Quantum energy of scalar vibrations on the Cairo pentagonal lattice with two types of bond at T = 1/2

The infinite Cairo pentagonal lattice has sites A to F in each cell (r₁,r₂). With a bare letter meaning cell 0, the bonds of type 1 are the translates of A–B, A–E(0,−1), B–C(1,0), B–D, B–F(0,−1), C–E, D–E and E–F(−1,0); those of type 2 are the translates of A–C and D–F. Each site has one displacement u, with mass 1 and a pinning energy (1/2)u². Bonds have energy ½κ(u − u′)², with κ = 1 on type 1 and 2 on type 2. With ħ and Boltzmann's constant 1, bound W, the excess of the quantum over the classical mean energy per mode.

Bounds are rounded outwards (lower ones down, upper ones up), and the gaps between them come from the printed numbers.

W is the mean of g = T(y coth y − 1), y = √x, over the eigenvalues x = ω² of D, the matrix of force constants. As a sum of 2Tx/(x + ν²) over Matsubara frequencies ν, g(x) has derivatives of alternating sign. The largest absolute row sum of D is 9, so x ≤ 9, and pinning gives x ≥ 1.

Summing the squares in a row of Dᵏ gives the diagonal of D²ᵏ.
At A, C, D and F, D²: 5² + 2² + 2×1² = 31; D⁴: 31² + 20² + 2×10² + 2×2² + 6×1² = 1575; D⁶: 215² + 166² + 2×84² + 2×29² + 2×15² + 4×13² + 8×2² + 4×1² = 90737.
At B and E, D²: 5² + 4×1² = 29; D⁴: 29² + 4×10² + 4×2² + 4×1² = 1261; D⁶: 185² + 4×84² + 4×29² + 4×13² + 4×2² + 8×1² = 66513.

For k = 0, 1, …, the moments mₖ = ⟨xᵏ⟩ begin 1, 5, 91/3, 205, 4411/3, 32735/3, 247987/3, 634429. The means of (9 − x)xᵏ begin 4, 44/3, 68, 1124/3, 6964/3, 46628/3. Those of (x − 1)xᵏ begin 4, 76/3, 524/3, 3796/3, 28324/3, 215252/3, and with both factors 32/3, 160/3, 920/3, 5840/3.

A Gauss, Radau or Lobatto rule replaces the spectrum by a few weighted nodes with the same moments up to order K, fixing none, one or both ends of x's range as nodes. The others are the roots of a polynomial that is orthogonal under the weight which vanishes at those ends. The rule integrates a Hermite interpolant of g, whose remainder has one sign, so rules with a node at 1 give lower bounds and the others upper bounds.
K = 1: Lobatto gives (1/2) g(1) + (1/2) g(9) ≈ 0.07826 + 0.50373, so W ≥ 0.581.
   Gauss gives g(5), so W ≤ 0.644.
K = 2: Radau gives (1/4) g(1) + (3/4) g(19/3) ≈ 0.0391 + 0.5811, so W ≥ 0.6202.
   Radau gives (3/4) g(11/3) + (1/4) g(9) ≈ 0.37495 + 0.25186, so W ≤ 0.6269.
K = 3: Lobatto gives (1/6) g(1) + (2/3) g(5) + (1/6) g(9) ≈ 0.026086 + 0.429248 + 0.167909, so W ≥ 0.62324.
   Gauss, from the roots of 3x² − 30x + 59, gives 0.5000 g((15 − 4√3)/3) + 0.5000 g((15 + 4√3)/3) ≈ 0.1921234 + 0.4319867, so W ≤ 0.62412.
K = 4: Radau, from the roots of 16x² − 179x + 435, gives (19/204) g(1) + 0.4943850 g(3.568277) + 0.41247778 g(7.619223) ≈ 0.0145776 + 0.2416081 + 0.3676176, so W ≥ 0.623803.
   Radau, from the roots of 16x² − 141x + 245, gives 0.412478 g(2.38078) + 0.494385 g(6.43172) + (19/204) g(9) ≈ 0.142452 + 0.387618 + 0.093832, so W ≤ 0.623902.
K = 5: Lobatto, from the roots of 12x² − 124x + 275, gives (73/978) g(1) + 0.45090445 g((31 − 2√34)/6) + 0.42229057 g((31 + 2√34)/6) + (41/786) g(9) ≈ 0.01168281 + 0.20225857 + 0.35734188 + 0.05255171, so W ≥ 0.623834.
   Gauss, from the roots of 38x³ − 540x² + 2227x − 2545, gives 0.25861 g(1.9042) + 0.387259 g(4.51308) + 0.354130 g(7.79324) ≈ 0.073243 + 0.229637 + 0.320968, so W ≤ 0.623848.

Gaps are relative to the last row's midpoint, W ≈ 0.624.
K | W ≥ | W ≤ | gap/W
6 | 0.6238438 | 0.6238452 | 0.00022%
7 | 0.62384418 | 0.62384435 | 2.7×10⁻⁵%
These rules and 20 exact moments took 0.08 s. The Wigner–Kirkwood series begins 5/6 − 91/270 + 41/189 − 4411/28350 ≈ 0.5576. At K = 6, knowing only x ≤ 18 gives W ≤ 0.6238460, and having no ceiling W ≤ 0.6238477, which multiply the gap by 1.6 and 2.8. A floor of 0 in place of 1 gives W ≥ 0.6238432, which multiplies it by 1.4.

The derivatives of √x and ln x alternate too, so the K = 7 rules put the zero-point energy per mode at 1.083809 ≤ ⟨ω⟩/2 ≤ 1.083899. Applied to T ln(2 sinh y), which includes the classical T ln(ω/T), they give the whole free energy per mode, 1.07154 ≤ f ≤ 1.07179.